From density inequalities to an energy bound: Cs¹⁹⁺

Cs¹⁹⁺ (krypton-like caesium) has 36 electrons and a fixed nucleus, with H = Σᵢ(−½∇ᵢ² − 55/rᵢ) + W (continuum, nonrelativistic, atomic units), where W sums 1/rᵢⱼ over 630 pairs. A state with density ρ has kinetic energy T ≥ K∫ρ^(5/3) with K = 2.235 (Lieb–Thirring, with Frank, Hundertmark, Jex and Nam's constant), and ⟨W⟩ ≥ D(ρ) − C∫ρ^(4/3) with C = 1.68 (Lieb–Oxford), where D is the Hartree energy. Use them to bound Cs¹⁹⁺'s lowest energy E.

Bounds are rounded outwards (lower ones down, upper ones up). Gaps and percentages come from the printed numbers.

The Hartree–Fock determinant [Ar] 3d¹⁰ 4s² 4p⁶ ¹S gives E ≤ −7409. It has T = 7410 against K∫ρ^(5/3) = 5464, and a repulsion 167 below its Hartree energy against the allowance C∫ρ^(4/3) = 361 (ρ spherically averaged). So Lieb–Thirring gives away 1946, or 26% of T, and Lieb–Oxford 194.

Without W, Lieb–Thirring gives E ≥ −1.471 × 55² × 36^(1/3) ≥ −14693, where the exact shells give −55²(2/2 + 8/8 + 18/18 + 8/32) ≥ −9832. To keep W, use D(ρ) ≥ ∫Vρ − D(σ), which drops D(ρ − σ) ≥ 0. Here σ is a sum of Gaussians of charges q and radii a, with the potential V = Σq erf(r/a)/r. Then E ≥ 36μ − D(σ) + ∫min[Kρ^(5/3) − Cρ^(4/3) − (55/r − V + μ)ρ], minimized over ρ at each point. With (q, a) = (0.54, 0.0066), (3.2, 0.031), (10.7, 0.098), (21.5, 0.27) and μ = −28, E ≥ −11683. That is still 1851 below the bare shells.

Instead, apply Lieb–Thirring only to a share ε of T, just to tame the concave term, and keep the rest exact. As f(ρ) = εKρ^(5/3) − Cρ^(4/3) ≥ −C²ρ/(4εK), that costs about εT + 36C²/(4εK) = 7410ε + 11.4/ε, which suggests ε ≈ 0.039. The full bound is best at ε = 0.038, which leaves 36 electrons in h = −0.481∇² − 55/r + V − C²/(0.152K), a shift of about 8.31. Then (q, a) = (1.3, 0.016), (5.9, 0.066), (17.6, 0.21), (11.2, 0.53) gives D(σ) ≤ 2278.50 (the unrounded sum of self-energies near 42.1, 210, 588, 94.4 and cross terms near 127, 123, 31.0, 532, 140, 390) and, per electron, the lower bounds 1s² −1314.41, 2s² −220.27, 2p⁶ −208.35, 3s² −64.70, 3p⁶ −59.80, 3d¹⁰ −50.86, 4s² −30.74, 4p⁶ −28.89, so E ≥ −5551.08 − 2278.50 ≥ −7830.

A better line under f is a tangent to its convex envelope g, taken at the local value of σ: f(ρ) ≥ g(σ) + g′(σ)(ρ − σ). For ε = 0.053, g = f above ρ = (C/(2εK))³ = 357, where the determinant has about 9.2 electrons. Now h = −0.4735∇² − 55/r + V + g′(σ), with (q, a) = (0.17, 0.0082), (1.2, 0.019), (5.9, 0.068), (17.7, 0.21), (11, 0.53). The tables give its terms at a few radii (adding V's parts as rounded), and then its filled levels beside the unscreened ones.

r | σ | V | g′(σ)
0.02 | 14000 | 8 + 52 + 95 + 95 + 23 = 273 | 60.7
0.05 | 2330 | 3 + 24 + 83 + 93 + 23 = 226 | 5.00
0.1 | 674 | 2 + 12 + 57 + 88 + 23 = 182 | −4.46
0.2 | 151 | 0.8 + 6.0 + 29.5 + 72.7 + 22.4 = 131.4 | −5.96
0.5 | 6.63 | 0.3 + 2.4 + 11.8 + 35.4 + 18.0 = 67.9 | −5.96
1 | 0.377 | 0.2 + 1.2 + 5.9 + 17.7 + 10.9 = 35.9 | −5.96
2 | under 0.001 | 0.09 + 0.60 + 2.95 + 8.85 + 5.50 = 17.99 | −5.96

subshell | electrons | −55²/(1.894n²) | determinant's orbital energy | level ≥
1s | 2 | −1597 | −1291 | −1268.30
2s | 2 | −399 | −217 | −215.62
2p | 6 | −399 | −205 | −205.48
3s | 2 | −177 | −60.3 | −62.36
3p | 6 | −177 | −55.3 | −57.89
3d | 10 | −177 | −46.0 | −49.53
4s | 2 | −99.8 | −24.1 | −28.56
4p | 6 | −99.8 | −21.9 | −26.82

With D(σ) ≤ 2281.05 (the unrounded sum of self-energies near 1.41, 30.2, 204, 595, 91.1 and cross terms near 11.1, 16.5, 16.2, 3.98, 113, 114, 28.1, 534, 137, 385) and ∫[σg′(σ) − g(σ)] ≤ 95.96, E ≥ −5386.12 − 2281.05 − 95.96 ≥ −7764. Other shares, with σ refitted, give:

ε | constant shift: E ≥ | tangent: E ≥ | gain
0.01 | −8454 | −8454 | none
0.03 | −7848 | −7821 | 27
0.1 | −8163 | −7824 | 339
0.2 | −9113 | −8036 | 1077

Evaluating each step in the determinant splits the gap (uncertified):

step | constant, ε = 0.038 | tangent, ε = 0.053
Lieb–Oxford | 194.0 | 194.0
Lieb–Thirring on εT | 73.9 | 103.1
replacing f by a line | 146.0 | 51.8
D(ρ − σ) | 0.6 | 0.5
the rest (orbital relaxation, mesh and rounding) | 6.5 | 5.6

The pointwise, constant and tangent bounds miss the determinant by 58%, 5.7% and 4.8% of its energy. In the last, Lieb–Oxford causes 55% of the gap. The bound −7764 closes 85% of the bare shells' gap. Onsager's smearing, which needs no share of T, gives the best bound, E ≥ −7566. The pointwise, constant and tangent bounds took 0.5, 1 and 5 seconds, but the constant one started from the σ of Onsager's bound, which took 4.